Two-orbital bosons with pair exchange on the ladder with unequal legs at filling 1/2

Each site of the infinite ladder with unequal legs (one leg of A sites and one of B sites) holds any number of bosons a and b, with n = n_a + n_b. An A site (1/2 of all) has 2 AA bonds and 1 rung bond, and a B site has 2 BB bonds and 1 rung bond.
H = −Σ_AA K_ij − ¼ Σ_BB K_ij − 2 Σ_rung K_ij + Σ u_i, with K_ij = a_i†a_j + b_i†b_j + h.c. and u = 9n(n − 1) − 3(a†² + b†²)(a² + b²), to which B sites add 6n.
Bound e, the lowest energy per site at mean density ⟨n⟩ = 1/2.

Bounds and percentage ranges are rounded outwards (lower ends down, upper ends up). Gaps and other percentages come from the printed numbers.

Anderson's bound writes H as a sum of overlapping cluster Hamiltonians h, each at least its lowest level. A chemical potential handles the density: replacing u by v = u + 1.3n shifts e by 0.65. Each h conserves N = Σ n, so small N can be diagonalized (levels at or near the minimum are rounded down, to certified floors). For the tail of large N, h is bounded by a sum of one-site floors, since ±K_ij ≤ n_i + n_j, and (a†² + b†²)(a² + b²) ≤ n² gives u ≥ −9n + 6n² before the shift on B.
An AA bond has h = −K₁₂ + ¼(v₁ + v₂). On |b, b⟩, |a, b⟩, |a, a⟩, |b², 0⟩, |ab, 0⟩, |a², 0⟩ (symmetrized) it is [0.65, 0, 0, −2, 0, 0; 0, 0.65, 0, 0, −2, 0; 0, 0, 0.65, 0, 0, −2; −2, 0, 0, 3.65, 0, −3/2; 0, −2, 0, 0, 5.15, 0; 0, 0, −2, −3/2, 0, 3.65]. For N = 0…3 the lowest levels are 0, −0.675, −0.7361, 0.674. For whole n the floor is 1.5n² − 2.925n ≥ 2n − 3.85 on each end, so h ≥ 2N − 7.7, which is at least 0.3 from N = 4 on.
A BB bond has h = −¼K₁₂ + 0.1(v₁ + v₂). For N = 0…2 the lowest levels are 0, 0.48, 1.177. For whole n the floor is 0.6n² − 0.42n ≥ 0 on each end, so h ≥ 0 for all N.
A rung bond, from A to B, has h = −2K₁₂ + ½v₁ + 0.8v₂. For N = 0…2 the lowest levels are 0, −0.0313, 2.172. For whole n the floor is 3n² − 5.85n ≥ 5n − 9.7 on A and 4.8n² − 3.36n ≥ 5n − 3.56 on B, so h ≥ 5N − 13.26, which is at least 1.74 from N = 3 on.
So e ≥ −0.65 + 1/2 × (−0.7361) + 1/2 × 0 + 1/2 × (−0.0313) ≥ −1.034.

For the star of bonds around an A site, let h be 0.69u − 0.6n at the centre, plus the mean of 0.3u − 0.1n − K over its 2 AA neighbours, plus 0.9u − 0.74n − 1.92K for its rung neighbour. For N = 0…7 the lowest levels are 0, −1.533, −1.9949, −1.994, −1.441, −0.371, 1.225, 4.476. For whole n the floor is 4.14n² − 9.73n ≥ 2n − 7.59 on the centre, 0.9n² − 1.9n ≥ 2n − 4.2 on each of 2 tips and 5.4n² − 5.36n ≥ 2n − 1.96 on one tip, so h ≥ 2N − 17.95, which is at least −1.95 from N = 8 on.
For the star of bonds around a B site, let h be 0.07u + 0.02n at the centre, plus the mean of 0.03u + 0.02n − 0.25K over its 2 BB neighbours, plus 0.01u − 0.08K for its rung neighbour. For N = 0…7 the lowest levels are 0, −0.0285, −0.0288, 0.013, 0.076, 0.193, 0.339, 0.55. For whole n the floor is 0.42n² − 0.52n ≥ 0.2n − 0.3 on the centre, 0.09n² − 0.16n ≥ 0.2n − 0.36 on each of 2 tips and 0.06n² − 0.17n ≥ 0.2n − 0.57 on one tip, so h ≥ 0.2N − 1.59, which is at least 0.01 from N = 8 on.
The stars add up to H with u replaced by u − 0.7n, so e ≥ 0.35 + 1/2 × (−1.9949) + 1/2 × (−0.0288) ≥ −0.662.

Trial states bound e from above. The best Gutzwiller product of one-site states that was found has probabilities P(0), P(1), … ≈ 0.209, 0.696, 0.094, 0.001, <0.001, … with a condensate amplitude of 0.72 on A, and 0.889, 0.109, 0.002, <0.001, … with a condensate amplitude of 0.33 on B. From its unrounded amplitudes, on-site energy 0.706 and hopping −1.029 give e ≤ −0.323. Products of clusters of 2 sites, holding all the rung bonds, give −0.426. Matrix-product states of bond dimension 2, 4, 8 and 12 give −0.469, −0.541, −0.561 and −0.563.

In the table, a cluster's bonds first have equal weights within a class, each with its share of its ends. Then each u, n and bond gets its own weight. The chemical potential is optimized for every entry. Sectors up to the listed N (lower for a row's smaller clusters) are certified one by one, on symmetric states, which hold the lowest level by Perron–Frobenius. An asterisk means that the tail's floor is reached, so a higher N could do better. Gaps from the reweighted bounds to −0.563 are relative to T = 1.06, the size of the hopping energy in the matrix-product state.
clusters | sites | N ≤ | states in the largest sector | e ≥ (equal) | e ≥ (reweighted) | gap | seconds
bonds | 2, 2, 2 | 18 | 1330 | −1.033 | −0.829* | 25% | 1
pairs of adjacent bonds of one class + rung bonds | 3, 3, 2 | 13 | 4368 | −0.895 | −0.716* | 14% | 2
stars | 4, 4 | 8 | 3459 | −0.750 | −0.661 | 9.2% | 1
4-rings | 4 | 8 | 3235 | −0.808 | −0.808 | 23% | 0.3

Once averaged over the lattice's symmetries, a state has the same ⟨n⟩, ⟨u⟩ and ⟨K⟩ throughout each class, and reweighting exploits that. The optimum of the equally weighted stars has these uncertified averages:
part | averages | its best share of the class's u or K
α: 1 A site of degree 3 | ⟨n⟩ = 0.86, ⟨u⟩ = 0.58 | 0.70
β: 2 A sites of degree 1 | ⟨n⟩ = 1.01, ⟨u⟩ = 0.87 | 0.29
γ: 1 B site of degree 1 | ⟨n⟩ = 0.11, ⟨u⟩ = 0.70 | 0.90
2 AA bonds α–β | ⟨K⟩ = 1.36 | 1.00
1 rung bond α–γ | ⟨K⟩ = 0.61 | 0.96
δ: 1 B site of degree 3 | ⟨n⟩ = 0.09, ⟨u⟩ = 0.54 | 0.07
ε: 2 B sites of degree 1 | ⟨n⟩ = 0.003, ⟨u⟩ = 0.02 | 0.03
ζ: 1 A site of degree 1 | ⟨n⟩ = 0.90, ⟨u⟩ = 0.00 | 0.01
2 BB bonds δ–ε | ⟨K⟩ = 0.03 | 1.00
1 rung bond δ–ζ | ⟨K⟩ = 0.57 | 0.04
After reweighting, ⟨u⟩ = 0.49 on A sites, ⟨u⟩ = 0.63 on B sites, ⟨K⟩ = 1.18 on AA bonds, ⟨K⟩ = 0.60 on rung bonds and ⟨K⟩ = 0.21 on BB bonds. Leaving the weights of n, of u or of the bonds unoptimized gives −0.670, −0.719 or −0.667. With all weights free, also making equivalent sites agree on every P(n) up to n = 4 gives −0.658. Thus −0.658 ≤ e ≤ −0.563, and the Gutzwiller bound is too high by 22% to 32% of T.

With the hopping scaled by s, using reweighted stars:
s | e ≥ | Gutzwiller e ≤
1/4 | −0.041 | 0.001
1/2 | −0.169 | 0.001
3/4 | −0.382 | −0.100
5/4 | −0.984 | −0.603
3/2 | −1.335 | −0.918
2 | −2.083 | −1.606
As e is concave in s, the true hopping energy at s = 1 is at least (−2.083 + 0.563)/1 = −1.52 and at most (−0.563 + 0.169)/0.5 = −0.788.